Bose–Hubbard model on the sawtooth chain at filling 3/2

Each site of the infinite sawtooth chain (a base chain of A sites, with a tip B joined to both ends of each base bond) holds any number of bosons, n = b†b. An A site (1/2 of all) has 2 tip bonds and 2 base bonds, and a B site has 2 tip bonds.
H = −Σ_tip K_ij − Σ_base K_ij + Σ u_i, with K_ij = b_i†b_j + h.c. and u = 20n(n − 1), to which B sites add 16n.
Bound e, the lowest energy per site at mean density ⟨n⟩ = 3/2.

Bounds and percentage ranges are rounded outwards (lower ends down, upper ends up). Gaps and other percentages come from the printed numbers.

Anderson's bound writes H as a sum of overlapping cluster Hamiltonians h, each at least its lowest level. A chemical potential handles the density: replacing u by v = u − 44.2n shifts e by −66.3. Each h conserves N = Σ n, so small N can be diagonalized (levels at or near the minimum are rounded down, to certified floors). For the tail of large N, h is bounded by a sum of one-site floors, since ±K_ij ≤ n_i + n_j.
A tip bond, from A to B, has h = −K₁₂ + ¼v₁ + ½v₂. On |0, 3⟩, |1, 2⟩, |2, 1⟩, |3, 0⟩ it is [17.7, −√3, 0, 0; −√3, −77/4, −2, 0; 0, −2, −26.2, −√3; 0, 0, −√3, −3.15]. For N = 0…3 the lowest levels are 0, −14.399, −25.416, −26.8571. For whole n the floor is 5n² − 17.05n ≥ 5n − 24.1 on A and 10n² − 25.1n ≥ 5n − 20.2 on B, so h ≥ 5N − 44.3, which is at least −24.3 from N = 4 on.
A base bond has h = −K₁₂ + ¼(v₁ + v₂). On |2, 1⟩, |3, 0⟩ (symmetrized) it is [−25.15, −√3; −√3, −3.15]. For N = 0…4 the lowest levels are 0, −12.05, −22.485, −25.286, −25.2915. For whole n the floor is 5n² − 17.05n ≥ 8n − 30.15 on each end, so h ≥ 8N − 60.3, which is at least −20.3 from N = 5 on.
So e ≥ 66.3 − 26.8571 + 1/2 × (−25.2915) ≥ 26.797.

For the star of bonds around an A site, let h be 0.87u − 45.4n at the centre, plus the mean of u − 50.7n − 2K over its 2 tip neighbours, plus the mean of 0.13u − 5.3n − K over its 2 base neighbours. For N = 0…12 the lowest levels are 0, −45.483, −63.417, −80.766, −91.545, −94.357, −96.99, −97.3117, −97.302, −95.671, −93.441, −90.722, −87.349. For whole n the floor is 17.4n² − 65.8n ≥ 4n − 70 on the centre, 10n² − 28.35n ≥ 4n − 24.7 on each of 2 tips and 1.3n² − 4.45n ≥ 4n − 13.65 on each of 2 tips, so h ≥ 4N − 146.7, which is at least −94.7 from N = 13 on. The stars add up to H with u replaced by u − 50.7n, so e ≥ 76.05 + 1/2 × (−97.3117) ≥ 27.394.

Trial states bound e from above. The best Gutzwiller product of one-site states that was found has probabilities P(0), P(1), … ≈ <0.001, 0.012, 0.986, 0.002, <0.001, … with |⟨b⟩| = 0.23 on A, and <0.001, 0.990, 0.010, <0.001, … with |⟨b⟩| = 0.16 on B. From its unrounded amplitudes, on-site energy 28.123 and hopping −0.124 give e ≤ 27.999. Products of clusters of 2 sites, holding 1/2 of the tip bonds, give 27.854. Matrix-product states of bond dimension 2, 4, 8 and 12 give 27.708, 27.482, 27.481 and 27.481.

In the table, a cluster's bonds first have equal weights within a class, each with its share of its ends. Then each u, n and bond gets its own weight. The chemical potential is optimized for every entry. Sectors up to the listed N (lower for a row's smaller clusters) are certified one by one, on symmetric states, which hold the lowest level by Perron–Frobenius. A double star is a bond and every bond that touches it. A star's rim is the bonds among its tips. 'With all neighbours' adds every adjacent site, and all bonds among them. An asterisk means that the tail's floor is reached, so a higher N could do better. Gaps from the reweighted bounds to 27.481 are relative to T = 1.11, the size of the hopping energy in the matrix-product state.
clusters | sites | N ≤ | states in the largest sector | e ≥ (equal) | e ≥ (reweighted) | gap | seconds
bonds | 2, 2 | 24 | 25 | 26.797 | 26.941 | 49% | 0.2
triangles | 3 | 8 | 25 | 27.249 | 27.249 | 21% | 0.04
stars | 5, 3 | 13 | 756 | 27.277 | 27.398 | 7.5% | 0.5
stars with their rims | 5, 3 | 13 | 1204 | 27.328 | 27.416 | 5.9% | 0.5
double stars | 5, 7 | 17 | 50556 | 27.370 | 27.453* | 2.5% | 21
triangles with all neighbours | 7 | 17 | 50556 | 27.406 | 27.454 | 2.4% | 29
bonds with all neighbours | 5, 7 | 17 | 50556 | 27.391 | 27.454 | 2.4% | 36

Once averaged over the lattice's symmetries, a state has the same ⟨n⟩, ⟨u⟩ and ⟨K⟩ throughout each class, and reweighting exploits that. The optimum of the equally weighted triangles with all neighbours has these uncertified averages:
part | averages | its best share of the class's u or K
α: 2 A sites of degree 4 | ⟨n⟩ = 1.95, ⟨u⟩ = 38.28 | 0.95
β: 1 B site of degree 2 | ⟨n⟩ = 1.04, ⟨u⟩ = 18.30 | 0.59
γ: 2 B sites of degree 2 | ⟨n⟩ = 1.05, ⟨u⟩ = 18.64 | 0.41
δ: 2 A sites of degree 2 | ⟨n⟩ = 1.98, ⟨u⟩ = 39.87 | 0.05
2 tip bonds α–β | ⟨K⟩ = 0.72 | 0.53
1 base bond α–α | ⟨K⟩ = 0.80 | 0.52
2 tip bonds α–γ | ⟨K⟩ = 0.76 | 0.43
2 base bonds α–δ | ⟨K⟩ = 1.05 | 0.48
2 tip bonds γ–δ | ⟨K⟩ = 0.85 | 0.04
After reweighting, ⟨u⟩ = 38.65 to 38.66 on A sites, ⟨u⟩ = 18.60 on B sites, ⟨K⟩ = 0.74 on tip bonds and ⟨K⟩ = 0.87 on base bonds. Leaving the weights of n, of u or of the bonds unoptimized gives 27.424, 27.429 or 27.417. With all weights free, also making equivalent sites agree on every P(n) up to n = 5 adds nothing visible. Thus 27.454 ≤ e ≤ 27.481, and the Gutzwiller bound is too high by 46% to 50% of T.

With the hopping scaled by s, using reweighted stars with their rims:
s | e ≥ | Gutzwiller e ≤ | its largest |⟨b⟩|
1/4 | 27.968 | 28.001 | 0
1/2 | 27.868 | 28.001 | 0
3/4 | 27.687 | 28.001 | 0
5/4 | 27.049 | 27.838 | 0.67
3/2 | 26.591 | 27.495 | 0.83
2 | 25.440 | 26.504 | 0.97
As e is concave in s, the true hopping energy at s = 1 is at least (27.049 − 27.481)/0.25 = −1.728 and at most (27.481 − 27.687)/0.25 = −0.824.